Rydberg blockade on a ring of 25, at detuning Δ = 0

25 atoms are numbered around a ring, and neighbours are blockaded. No such pair may be doubly excited. In units of half the Rabi frequency, H = −Σ σˣᵢ − Δk on the allowed configurations, where k counts excited atoms and Δ = 0. Bound the lowest energy E₀.

Bounds, including those on Hψ/ψ, ⟨k⟩ and the cliques' levels, are rounded outwards (lower ones down, upper ones up). Widths come from the printed bounds.

Keeping the blockade only inside the cliques {1,2}, {3,4}, {5,6}, {7,8}, {9,10}, {11,12}, {13,14}, {15,16}, {17,18}, {19,20}, {21}, {22,23}, {24,25} enlarges the space, which can only lower the energy. Each clique is then a superatom whose drive grows as √size, with lowest level −√2 > −1.415 and −√1 = −1, so E₀ ≥ −12×1.415 − 1 = −17.98.

Off-diagonal elements are ≤ 0, so E₀ ≥ min Hψ/ψ for any ψ > 0 (Barta). The N(k) configurations with k excitations leave at most F(k) atoms free to be excited. Take ψ = 0.69ᵏ. Then Hψ/ψ (last column) is lowest for an excited set that leaves the most free:
k | N | such a set | its free atoms | F | −k/0.69 − 0.69F ≥
0 | 1 | {} | {1…25} | 25 | −17.25
1 | 25 | {1} | {3…24} | 22 | −16.63
2 | 275 | {1,3} | {5…24} | 20 | −16.7
3 | 1750 | {1,3,5} | {7…24} | 18 | −16.77
4 | 7125 | {1,3,5,7} | {9…24} | 16 | −16.84
5 | 19,380 | {1,3,5,7,9} | {11…24} | 14 | −16.91
6 | 35,700 | {1,3,5,7,9,11} | {13…24} | 12 | −16.98
7 | 44,200 | {1,3,5,7,9,11,13} | {15…24} | 10 | −17.05
8 | 35,750 | {1,3,5,7,9,11,13,15} | {17…24} | 8 | −17.12
9 | 17,875 | {1,3,5,7,9,11,13,15,17} | {19…24} | 6 | −17.19
10 | 5005 | {1,3,5,7,9,11,13,15,17,19} | {21,22,23,24} | 4 | −17.26
11 | 650 | {1,3,5,7,9,11,13,15,17,19,21} | {23,24} | 2 | −17.33
12 | 25 | {1,3,5,7,9,11,13,15,17,19,21,23} | {} | 0 | −17.4
So this ψ gives E₀ ≥ −17.40. From above, ψ = 0.65ᵏ weights the rows by N×0.4225ᵏ ≈ 1, 10.6, 49.1, 132, 227, 261, 203, 106, 36.3, 7.67, 0.907, 0.0498, 0.000809. The unrounded weights give ⟨k⟩ ≥ 4.8786, so E₀ ≤ −(2/0.65)⟨k⟩ ≤ −15.01.

Now let ψ be any function of k. Barta gives E₀ ≥ −16.98 if every ratio r(k) = ψ(k+1)/ψ(k) has F(k)r(k) ≤ 16.98 − k/r(k−1). Rounding each down:
  r(0) = 16.98/25 → 0.679
  r(1) = (16.98 − 1/0.679)/22 → 0.704
  r(2) = (16.98 − 2/0.704)/20 → 0.706
  r(3) = (16.98 − 3/0.706)/18 → 0.707
  r(4) = (16.98 − 4/0.707)/16 → 0.707
  r(5) = (16.98 − 5/0.707)/14 → 0.707
  r(6) = (16.98 − 6/0.707)/12 → 0.707
  r(7) = (16.98 − 7/0.707)/10 → 0.707
  r(8) = (16.98 − 8/0.707)/8 → 0.708
  r(9) = (16.98 − 9/0.708)/6 → 0.711
  r(10) = (16.98 − 10/0.711)/4 → 0.728
  r(11) = (16.98 − 11/0.728)/2 → 0.935
and finally 16.98 − 12/0.935 ≈ 4.1 ≥ 0. This is a tridiagonal eigenproblem with squared off-diagonals (k+1)F(k) = 25, 44, 60, 72, 80, 84, 84, 80, 72, 60, 44, 24. Rayleigh's upper bound replaces F(k) by its mean (k+1)N(k+1)/N(k), giving 25, 2²×275/25 ≈ 44.0, 3²×1750/275 ≈ 57.3, 4²×7125/1750 ≈ 65.1, 5²×19380/7125 ≈ 68.0, 6²×35700/19380 ≈ 66.3, 7²×44200/35700 ≈ 60.7, 8²×35750/44200 ≈ 51.8, 9²×17875/35750 ≈ 40.5, 10²×5005/17875 ≈ 28.0, 11²×650/5005 ≈ 15.7, 12²×25/650 ≈ 5.54.

Barta's and Rayleigh's bounds, each optimized separately, with parameters counted after symmetry and widths relative to the 15.089 that driving provably gains:
  ψ(k), from the two tridiagonal eigenvalues (12 parameters): [−16.9708, −15.0192], 13%
  × a factor per free atom (13 parameters, 0.8 s): [−15.2855, −15.0834], 1.3%
  eigenvector (all 167,761 configurations, 0.8 s): [−15.0891, −15.0890]

Eigenvectors also give E₀ ≥ −13.9249 at Δ = −0.25 and −16.3766 at 0.25. By concavity in Δ, the ground state's ⟨k⟩ lies between 4(15.089 − 13.9249) = 4.6564 and 4(16.3766 − 15.089) = 5.1504.